Zero-point energy of ⁷⁹Br¹⁹F from local energies

The ¹Σ⁺ state of ⁷⁹Br¹⁹F, not rotating, is modelled in cm⁻¹ on the whole line by

H = −4.404 d²/dx² + V, V = 25290y² + 1400y³ + 500y⁴, y = 1 − e⁻ˣ < 1.

Here x = 2(r − 1.768) for a bond length r in Å, and the reduced mass 15.312 u gives the kinetic coefficient K = 4.404. V was fitted to CCSD(T)/def2-TZVPP energies from 1.57 to 2.10 Å (rms error 2 cm⁻¹ about its unrounded minimum) and made to keep a single well outside that range; the rounded numbers define H.

Enclose the lowest eigenvalue E₀, and test the spectroscopic formulas for ⁷⁹Br¹⁹F against it. All claims are about this model, not about experiment.

Bounds, including any figure marked "at least", are rounded outwards (lower ones down, upper ones up). Slacks and percentages come from the printed numbers.

Expanding, V = 25290(x² − 0.9446x³ + 0.5201x⁴ + …). Perturbation theory then gives levels Y₀₀ + ωₑ(v + ½) − ωₑxₑ(v + ½)², with ωₑ = 2√(4.404·25290) = 667.464336, ωₑxₑ = 3.933006 and Dunham's constant Y₀₀ = −0.000776.

A Morse curve D(y − η)² has levels (2v + 1)√(KD)(1 − η) − K(v + ½)². With D = 24325 and η = −0.00044, V minus that curve is about −0.004709 − 21.41y + 965y² + 1400y³ + 500y⁴, which is at least −0.13 (lowest at y = 0.011). So

E₀ ≥ √(4.404·24325)·1.00044 − 4.404/4 − 0.13 ≥ 326.21.

For A = d/dx + W(y), H = K A†A + U with U = V − KW² + K(1 − y)dW/dy, so E₀ ≥ min U. A linear W repeats the Morse comparison. A term wy² in W would cancel the 1400y³ at w ≈ 2.10, and keeps U bounded below for |w| < √(500/4.404) = 10.7. Take

W = −0.47233 + 75.774y + 2.096y²,
U ≈ 332.7262 − 0.005871y − 6.184y² + 1.093y³ + 480.7y⁴.

U has minima 332.7062 at y = −0.081 and 332.7064 at y = 0.080, so E₀ ≥ 332.706. That removes 99% of the Morse bound's slack. It is still 0.042 under the best upper bound below, 332.7479600. In an uncertified grid solution the discarded K⟨A†A⟩ accounts for 1.5×10⁻⁵ cm⁻¹, and the rest is the mean of U above the bound.

From above, take φ = exp(−75.34x − 75.8e⁻ˣ). Integrating by parts, 151.6⟨yⁿ⁺¹⟩ = (0.92 − n)⟨yⁿ⟩ + n⟨yⁿ⁻¹⟩, so ⟨y⟩ = 0.006069, ⟨y²⟩ = 0.0065931036, ⟨y³⟩ = 3.309×10⁻⁵ and ⟨y⁴⟩ = 0.0001300. The kinetic energy is 4.404·75.34/2, and

E₀ ≤ ⟨H⟩ ≈ 165.89868 + 166.73959 + 0.04633 + 0.06501, at most 332.7497.

The local energy Hφ/φ ≈ 332.891 − 26.71y − 13.8y² + 1400y³ + 500y⁴ has variance σ² = 3.3137. Also V ≥ 24300y², which puts E₁ above 971.4. Temple's inequality, E₀ ≥ ⟨H⟩ − σ²/(E₁ − ⟨H⟩), then lowers ⟨H⟩ by 3.3137/(971.4 − 332.7497) ≈ 0.00519, to E₀ ≥ 332.7444.

Now multiply φ by a polynomial F(y). Any positive ψ gives Barta's bound E₀ ≥ min Hψ/ψ, which is the factorization with W = −ψ′/ψ; a linear program chooses F for it. Temple's bound uses the F of lowest energy (Ritz's). Each slack is the distance below 332.7479600, relative to the anharmonic shift |E₀ − ωₑ/2| = 0.984.

degree ≤ | Barta | slack | Temple | slack | Ritz (upper) | time
0 | −2913.29 | 330000% | 332.7444 | 0.36% | 332.7497 | 300 ms
2 | 323.28 | 962% | 332.7446 | 0.34% | 332.7496 | 400 ms
4 | 332.58 | 17% | 332.7479537 | 0.00064% | 332.7479614 | 400 ms
6 | 332.7402 | 0.79% | 332.7479599 | 1.0×10⁻⁵% | 332.7479600 | 700 ms
8 | 332.74776 | 0.020% | 332.7479599 | 1.0×10⁻⁵% | 332.7479600 | 1.3 s

Barta's certificate for degree ≤ 6 is F = 1 + 0.012468y + 0.01758y² − 0.6856y³ − 0.707y⁴ − 0.45y⁵ + 0.82y⁶. Its local energy dips to 332.74053 at y = −0.165, 332.74036 at y = −0.017 and 332.74029 at y = 0.119, while φ has an rms width of 0.081 in y. Sturm's theorem shows that neither F nor (H − 332.7402)(Fφ)/φ has a root with y ≤ 1.

Barta's bound passes Temple's for φ alone at degree 8. For ⁷⁹Br¹⁹F the best enclosure is 332.7479599 ≤ E₀ ≤ 332.7479600 cm⁻¹. Hence ωₑ/2 = 333.732 is too high by at least 0.98, ωₑ/2 − ωₑxₑ/4 = 332.748917 is too high by at least 0.00095 and ωₑ/2 − ωₑxₑ/4 + Y₀₀ = 332.748141 is too high by at least 0.00018.

Gaps and ratios use the printed bounds unless stated. Intermediate decimals and uncertified values are each rounded from full precision. The final lower bound is the table's at degree 6, and the worked certificates are lower rungs.